Weighted cluster bounds for the spinless t–V model on a two-dimensional net with four-rings, hexagons and five sites per cell at n = 1/2

Spinless fermions move on an infinite two-dimensional lattice with sites A, B, C, D and E in each cell. Each cell's bonds, with the far end's cell offset in brackets, are of four types:
  α: A–D, A–D(1,0)
  β: B–C, C–E
  γ: B–D, D–E
  δ: A–E(0,1), A–B(1,1)
Coordination numbers are 4 for A and D, 3 for B and E, and 2 for C.

  H = Σ_bonds [−t T_ij + V q_i q_j],

with T_ij = c†_i c_j + h.c. and q_i = n_i − ½. Here t = 1 and V = 2. There are n = 1/2 fermions per site, or 5/2 per cell, and e is the ground-state energy per site. How well do clusters of 2 to 14 sites bound e from below?

Bounds are rounded outwards (lower ones down, upper ones up), and a tiny safety margin can shift even round values. Gaps come from the printed numbers.

Single bonds. First write H as a sum of two-site operators h.
  α, 2 per cell (1 = A, 2 = D): h = −T_12 + 2 q_1 q_2. With N = 0 to 2 fermions the lowest levels are 0.5, −1.5 and 0.5.
  β, 2 per cell (1 = B, 2 = C): the same h as α.
  γ, 2 per cell (1 = B, 2 = D): the same h as α.
  δ, 2 per cell (1 = A, 2 = E): the same h as α.
The minima add, so e ≥ [2 × (−1.5) + 2 × (−1.5) + 2 × (−1.5) + 2 × (−1.5)]/5 = −2.4000.

Upper bounds come from trial states. Uncorrelated sites, filled at random, have energy 0. A Hartree–Fock state in a doubled cell (densities that differ by up to 0.81 on equivalent sites) gives e ≤ −1.1041. Separate strips holding 15/16 of the bonds, in matrix-product states of bond dimension 20, give e ≤ −0.9484. A gap is the distance from a lower bound to −1.1041, relative to the energy 1.1041 gained over the uncorrelated sites.

Anderson's clusters. Averaging a ground state over the lattice's symmetries keeps its energy and gives equivalent terms equal means. The equivalent sites are B ~ E. So if a cluster operator h has the same total coefficient, for each type of term, as one cell of H, then 5e = ⟨h⟩, which is at least the lowest level λ of h over all sectors of particle number. Particle–hole symmetry makes a chemical potential unnecessary. A cluster's means refer to the lowest state of h, or to a mixture if there are several. Several clusters (I, II, …) may share h, and then their λ add. In equal sharing, each of them counts once for every symmetric copy that it has per cell. The table gives the lower bound on e when each total is shared equally, and when the shares are optimized. Sites are named by position, so B10 is site B of cell (1,0).
row | sites | shape | bonds | largest sector | equal weights | optimized | gap | seconds
(a) | B00 C00 D00; A00 D00 E01 | path; path | 1β 1γ; 1α 1δ | 3 | −1.6001 | −1.6001 | 45% | <0.1
(b) | A00 C01 D01 E01; A00 C00 D00 E00 | star; path | 1β 1γ 1δ; 1α 1β 1γ | 6 | −1.6415 | −1.5041 | 36% | <0.1
(c) | A00 C01 D01 E01; A00 B00 D00 E00 | star; star | 1β 1γ 1δ; 1α 2γ | 6 | −1.4860 | −1.4837 | 34% | <0.1
(d) | A00 D00 C01 D01 E01 | tree | 1α 1β 1γ 1δ | 10 | −1.4804 | −1.4804 | 34% | <0.1
(e) | A00 D00 B01 C01 D01 E01 | 4-ring, two dangling sites | 1α 2β 2γ 1δ | 20 | −1.3828 | −1.3594 | 23% | <0.1
(f) | A00 A01 B01 C01 D01 E01 | 4-ring, two dangling sites | 1α 2β 2γ 1δ | 20 | −1.5807 | −1.4593 | 32% | <0.1
(g) | A00 A10 D10 B11 C11 D11 E11 | 4-ring, two 6-rings | 2α 2β 2γ 2δ | 35 | −1.2826 | −1.2826 | 16% | <0.1
(h) | A00 A01 A11 B11 C11 D11 E11 | 4-ring, three dangling sites | 2α 2β 2γ 1δ | 35 | −1.3971 | −1.2840 | 16% | 0.1
(i) | A00 E01 A10 D10 B11 C11 D11 E11 | 4-ring, two 6-rings, one dangling site | 2α 2β 2γ 3δ | 70 | −1.2734 | −1.2492 | 13% | 0.2
(j) | A00 A01 A10 A11 B11 C11 D11 E11 | 4-ring, four dangling sites | 2α 2β 2γ 2δ | 70 | −1.2613 | −1.2613 | 14% | <0.1
(k) | A00 A01 B01 C01 D01 E01 B11 C11 D11 | 4-ring, 6-ring, one dangling site | 2α 3β 3γ 2δ | 126 | −1.3085 | −1.2731 | 15% | 0.3
(l) | A00 A10 B10 D10 E10 B11 C11 D11 E11 | 4-ring, two 6-rings, two dangling sites | 2α 2β 4γ 2δ | 126 | −1.2383 | −1.2368 | 12% | <0.1
(m) | A00 A01 B01 C01 D01 E01 B11 C11 D11 E11 | two 4-rings, 6-ring | 2α 4β 4γ 2δ | 252 | −1.3031 | −1.2583 | 14% | 0.3
(n) | A00 A10 B10 C10 D10 E10 B11 C11 D11 E11 | two 4-rings, two 6-rings | 2α 4β 4γ 2δ | 252 | −1.2588 | −1.2270 | 11% | 0.2
(o) | A00 A01 B01 C01 D01 E01 A10 D10 B11 C11 D11 E11 | two 4-rings, three 6-rings | 4α 4β 4γ 3δ | 924 | −1.2328 | −1.2017 | 8.8% | 2
(p) | A00 A01 A10 A11 B11 C11 D11 E11 B12 C12 D12 E12 | two 4-rings, two 6-rings, two dangling sites | 2α 4β 4γ 4δ | 924 | −1.2530 | −1.2142 | 10% | 0.7
(q) | A00 A10 D10 A11 B11 C11 D11 E11 A20 D20 B21 C21 D21 E21 | two 4-rings, five 6-rings | 6α 4β 4γ 4δ | 3432 | −1.2004 | −1.1527 | 4.4% | 3
(r) | A00 A01 D01 E02 A10 A11 B11 C11 D11 E11 B12 C12 D12 E12 | two 4-rings, two 6-rings, four dangling sites | 3α 4β 4γ 5δ | 3432 | −1.2096 | −1.1357 | 2.9% | 4
With equal weights (b), (f), (h), (k), (m), (n) and (p) each lose to some smaller cluster. At equal size, optimized (r) beats (q) despite having fewer bonds.

Number the sites as listed, from 1. Row (b) has bonds β 24, γ 34, δ 14 in I and α 13, β 24, γ 34 in II. Its optimized weights round to
  h on I = −2 T_24 − 1.28 T_34 − 2 T_14 + 4 q_2 q_4 + 0.64 q_3 q_4 + 4 q_1 q_4.
  h on II = −2 T_13 − 0.72 T_34 + 4 q_1 q_3 + 3.36 q_3 q_4.
With 0, 1, 2, … fermions the lowest levels are about 2.16, −4.245, −4.11, −4.245, 2.16 on I; 1.84, −3.275, −3.275, −3.275, 1.84 on II. The proved minima give e ≥ [−4.2453 − 3.2751]/5 ≥ −1.5041.

Row (c) has bonds β 24, γ 34, δ 14 in I and α 13, γ 23 34 in II. Its optimized weights round to
  h on I = −2 T_24 − 0.82 T_34 − 2 T_14 + 4 q_2 q_4 + 0.67 q_3 q_4 + 4 q_1 q_4.
  h on II = −2 T_13 − 1.18(T_23 + T_34)/2 + 4 q_1 q_3 + 3.33(q_2 q_3 + q_3 q_4)/2.
The levels are about 2.17, −4.138, −4.01, −4.138, 2.17 on I; 1.83, −3.280, −3.11, −3.280, 1.83 on II. The proved minima give e ≥ [−4.1382 − 3.2803]/5 = −1.4837.

Row (e) has bonds α 12, β 34 46, γ 35 56, δ 16. Its optimized weights round to
  h = −2 T_12 − 0.88 T_34 − 1.12 T_46 − 0.88 T_35 − 1.12 T_56 − 2 T_16 + 4 q_1 q_2 − 0.46 q_3 q_4 + 4.46 q_4 q_6 − 0.46 q_3 q_5 + 4.46 q_5 q_6 + 4 q_1 q_6.
The levels are about 4.00, −4.06, −6.793, −6.797, −6.793, −4.06, 4.00. The proved minimum gives e ≥ −6.7968/5 ≥ −1.3594.

Row (l) has bonds α 14 24, β 67 79, γ 34 45 68 89, δ 16 29. In its certificate, h is the sum over rows of the coefficient times the average of the operators.
operators | equal share | mean at equal shares (uncertified) | optimized coefficient, rounded
T_ij on γ bonds, total −2:
  T_34, T_45 | 1/2 | 0.29 | −0.89
  T_68, T_89 | 1/2 | 0.23 | −1.11
q_i q_j on γ bonds, total 4:
  q_3 q_4, q_4 q_5 | 1/2 | −0.15 | 1.42
  q_6 q_8, q_8 q_9 | 1/2 | −0.13 | 2.58
The terms that leave no choice add −2(T_14 + T_24)/2 − 2(T_67 + T_79)/2 − 2(T_16 + T_29)/2 + 4(q_1 q_4 + q_2 q_4)/2 + 4(q_6 q_7 + q_7 q_9)/2 + 4(q_1 q_6 + q_2 q_9)/2.
The levels are about 4.00, −0.46, −3.78, −6.184, −6.04, −6.04, −6.184, −3.78, −0.46, 4.00. The proved minimum gives e ≥ −6.1836/5 ≥ −1.2368. Equal weights let ⟨T_34⟩ exceed ⟨T_68⟩ by 0.06, and the optimum brings both to about 0.26.

The gap 0.1327 of (l) splits among the terms of H by the difference of their uncertified means:
term | coefficient per site | mean in the bound | in the best trial state | part of the gap
T_ij on α bonds | −0.4 | 0.5133 | 0.2860 | 0.091
T_ij on β bonds | −0.4 | 0.4995 | 0.4443 | 0.022
T_ij on γ bonds | −0.4 | 0.2573 | 0.2742 | −0.007
T_ij on δ bonds | −0.4 | 0.5559 | 0.3203 | 0.094
q_i q_j on α bonds | 0.8 | −0.1599 | −0.1767 | −0.013
q_i q_j on β bonds | 0.8 | −0.1626 | −0.1937 | −0.025
q_i q_j on γ bonds | 0.8 | −0.1376 | −0.1731 | −0.028
q_i q_j on δ bonds | 0.8 | −0.1730 | −0.1744 | −0.001

Result: −1.1357 ≤ e ≤ −1.1041, a gap of 2.9%. The lower bound comes from row (r), by a separate certificate that is not shown.